A moment hierarchy for Mn₁₆ as a 4×4 grid

All 16 sites are Mn²⁺ (s = 5/2). H = Σ J Sᵢ·Sⱼ over 24 bonds (model values, cm⁻¹):
J = 4 on 1–2, 1–5, 2–3, 2–6, 3–4, 3–7, 4–8, 5–6, 5–9, 6–7, 6–10, 7–8, 7–11, 8–12, 9–10, 9–13, 10–11, 10–14, 11–12, 11–15, 12–16, 13–14, 14–15, 15–16
It has 2.8×10¹² states and 8 site symmetries. Enclose its ground-state energy E₀.

Bounds, including those in the coupled state's steps, are rounded outwards (lower ones down, upper ones up). Gaps and percentages come from the printed bounds.

Luttinger–Tisza. As a matrix, J + diag(μ) ⪰ 0 for μ = 8 on {1,4,13,16}, 12 on {2,3,5,8,9,12,14,15} and 16 on {6,7,10,11}. Then H + ½Σ μSᵢ² is a sum of squares, and E₀ ≥ −½Σ μ s(s+1) = −½(4×8×8.75 + 8×12×8.75 + 4×16×8.75) ≥ −840.00. With s² instead, unentangled states have ⟨H⟩ ≥ −600.00.

Or split H into solvable pieces and their symmetry images, and add up the minima. S(A) sums the spins on the sites A:
  2 S₆·S(2,5,7,10) ≥ −2×(5/2)×(10 + 1) = −55; likewise S₇·S(3,6,8,11), S₁₀·S(6,9,11,14) and S₁₁·S(7,10,12,15)
  2 S₂·S(1,3,6) ≥ −2×(5/2)×(15/2 + 1) = −42.5 [8 images]
  2 S₁·S(2,5) ≥ −2×(5/2)×(5 + 1) = −30; likewise S₄·S(3,8), S₁₃·S(9,14) and S₁₆·S(12,15)
Pairs in several pieces get their full J: 2×2 = 4 on 1–2, 2–3, 2–6, 6–7 (and pairs equivalent by symmetry). So E₀ ≥ −4×55 − 8×42.5 − 4×30 = −680. Luttinger–Tisza's optimum would make 2 S₆·S(2,5,7,10) ≈ −70, below its minimum.

From above, couple spins of sizes a and b to c (a ⊗ b → c), step by step. In a coupled state Sᵢ acts as gᵢS(A) (projection theorem), with g = 1 at first. Joining A to B adds the energy K times the product S(A)·S(B), where K = Σ J gᵢgⱼ over the bonds between them:
  Align S(1,3,6,16) to 10: g = 1/4.
  Align S(4,10,13,15) to 10: g = 1/4.
  Align S(7,12) to 5: g = 1/2.
  Align S(8,11) to 5: g = 1/2.
  S(4,10,13,15) with S₁₄, 10 ⊗ 5/2 → 15/2: product (63.75 − 110 − 8.75)/2 = −27.5, K = 3×4×(1/4) = 3, energy −82.5; g scales by (110 − 27.5)/63.75 = 22/17 and −5/17.
  S(4,10,13,14,15) with S(7,12), 15/2 ⊗ 5 → 25/2: product (168.75 − 63.75 − 30)/2 = 37.5, K = 0, energy 0; g scales by (63.75 + 37.5)/168.75 = 3/5 and 2/5.
  S(4,7,10,12,13,14,15) with S(8,11), 25/2 ⊗ 5 → 15/2: product (63.75 − 168.75 − 30)/2 = −67.5, K = 3×4×(33/170)×(1/2) + 4×4×(1/5)×(1/2) = 47/17, energy −6345/34; g scales by (168.75 − 67.5)/63.75 = 27/17 and −10/17.
  S(4,7,8,10…15) with S₅, 15/2 ⊗ 5/2 → 10: product (110 − 63.75 − 8.75)/2 = 18.75, K = 0, energy 0; g scales by (63.75 + 18.75)/110 = 3/4 and 1/4.
  S(1,3,6,16) with S₂, 10 ⊗ 5/2 → 15/2: product (63.75 − 110 − 8.75)/2 = −27.5, K = 3×4×(1/4) = 3, energy −82.5; g scales by (110 − 27.5)/63.75 = 22/17 and −5/17.
  S(4,5,7,8,10…15) with S₉, 10 ⊗ 5/2 → 15/2: product (63.75 − 110 − 8.75)/2 = −27.5, K = 4×(1/4) + 2×4×(2673/11560) = 4118/1445, energy < −78.370; g scales by (110 − 27.5)/63.75 = 22/17 and −5/17.
  S(1,2,3,6,16) with S(4,5,7…15), 15/2 ⊗ 15/2 → 0: product (0 − 63.75 − 63.75)/2 = −63.75, K = 2×4×(11/34)×(11/34) + 3×4×(29403/98260)×(11/34) + 3×4×(891/2890)×(11/34) > 3.19605, energy < −203.748.
So E₀ ≤ −2×82.5 − 6345/34 − 78.370 − 203.748 < −633.73, with S = 0.

Matrix-product states of spin 0 keeping 10, 30, 100 and 300 multiplets (36 s) certify E₀ ≤ −653.55, −658.67, −659.119 and −659.127. From below, minimize ⟨H⟩ over moments that obey ⟨O†O⟩ ≥ 0 for O in a growing span of operators, and two commutator conditions that any ground state meets. Quadratics are Sᵢ·Sⱼ, Sᵢ×Sⱼ and the symmetric traceless tensors SᵢᵃSⱼᵇ (also with i = j). Gaps are relative to the best trial energy, −659.127:
  the identity and the 16 spins, which is Luttinger–Tisza with the best μ (21 moments, <0.1 s): E₀ ≥ −840.00, gap 27%
  + quadratics on the 24 bonds (192 moments, 0.2 s): E₀ ≥ −663.42, gap 0.65%
  + quadratics on 58 pairs within distance 2 (591 moments, 1 s): E₀ ≥ −660.73, gap 0.24%
  + quadratics on all 120 pairs (997 moments, 9 s): E₀ ≥ −660.18, gap 0.16%
  + ⟨[H, Sᵢ·Sⱼ×Sₖ]⟩ = 0 (997 moments, 9 s): E₀ ≥ −660.13, gap 0.15%
  + ⟨[O†, [H, O]]⟩ ≥ 0 (997 moments, 28 s): E₀ ≥ −659.89, gap 0.12%
  + Sᵢ(Sⱼ·Sₖ) and Sᵢ·Sⱼ×Sₖ on connected sites (3472 moments, 68 s): E₀ ≥ −659.216, gap 0.014%
So −41.2010 ≤ E₀/16 ≤ −41.1954. Entanglement gains at least −600 + 659.127 = 59.127 cm⁻¹, and the enclosure's width, 0.089, is 0.15% of that.

The quadratics gain 179.82 in reaching −660.18. That bound falls to −673.43 (7% of the gain lost) without Sᵢ·Sⱼ, falls to −779.97 (67% of the gain lost) without Sᵢ×Sⱼ and barely changes without the tensors.

Uncertified mean ⟨Sᵢ·Sⱼ⟩ in the last relaxation (trial state in brackets), for 60 of the 120 pairs:
  distance 1: −7.17 (−7.16) on 8 pairs like 1–2, −6.77 (−6.77) on 4 pairs like 2–3, −6.75 (−6.75) on 8 pairs like 2–6, −6.60 (−6.60) on 4 pairs like 6–7
  distance 2: 5.85 (5.85) on 8 pairs like 1–3, 6.13 (6.13) on 4 pairs like 1–6, 6.05 (6.05) on 4 pairs like 2–5
  distance 3: −5.81 (−5.81) on 4 pairs like 1–4
  distance 4: 5.53 (5.53) on 8 pairs like 1–8
  distance 5: −5.49 (−5.50) on 8 pairs like 1–12
The pieces' gap of 3.2% arises as the trial state's unrounded correlations give 2 S₆·S(2,5,7,10) ≈ −53.4 against −55, 2 S₂·S(1,3,6) ≈ −41.4 against −42.5 and 2 S₁·S(2,5) ≈ −28.7 against −30.

With ⟨H⟩ at most the trial energy, quadratics and commutators certify that in any ground state ⟨Sᵢ·Sⱼ⟩, averaged over the 4 pairs like 6–7, is in [−6.65, −6.53], below the unentangled limit −6.25. Likewise S(S+1) ≤ 1.3, so the total spin is 0. As no loop is frustrated, Lieb–Mattis agrees.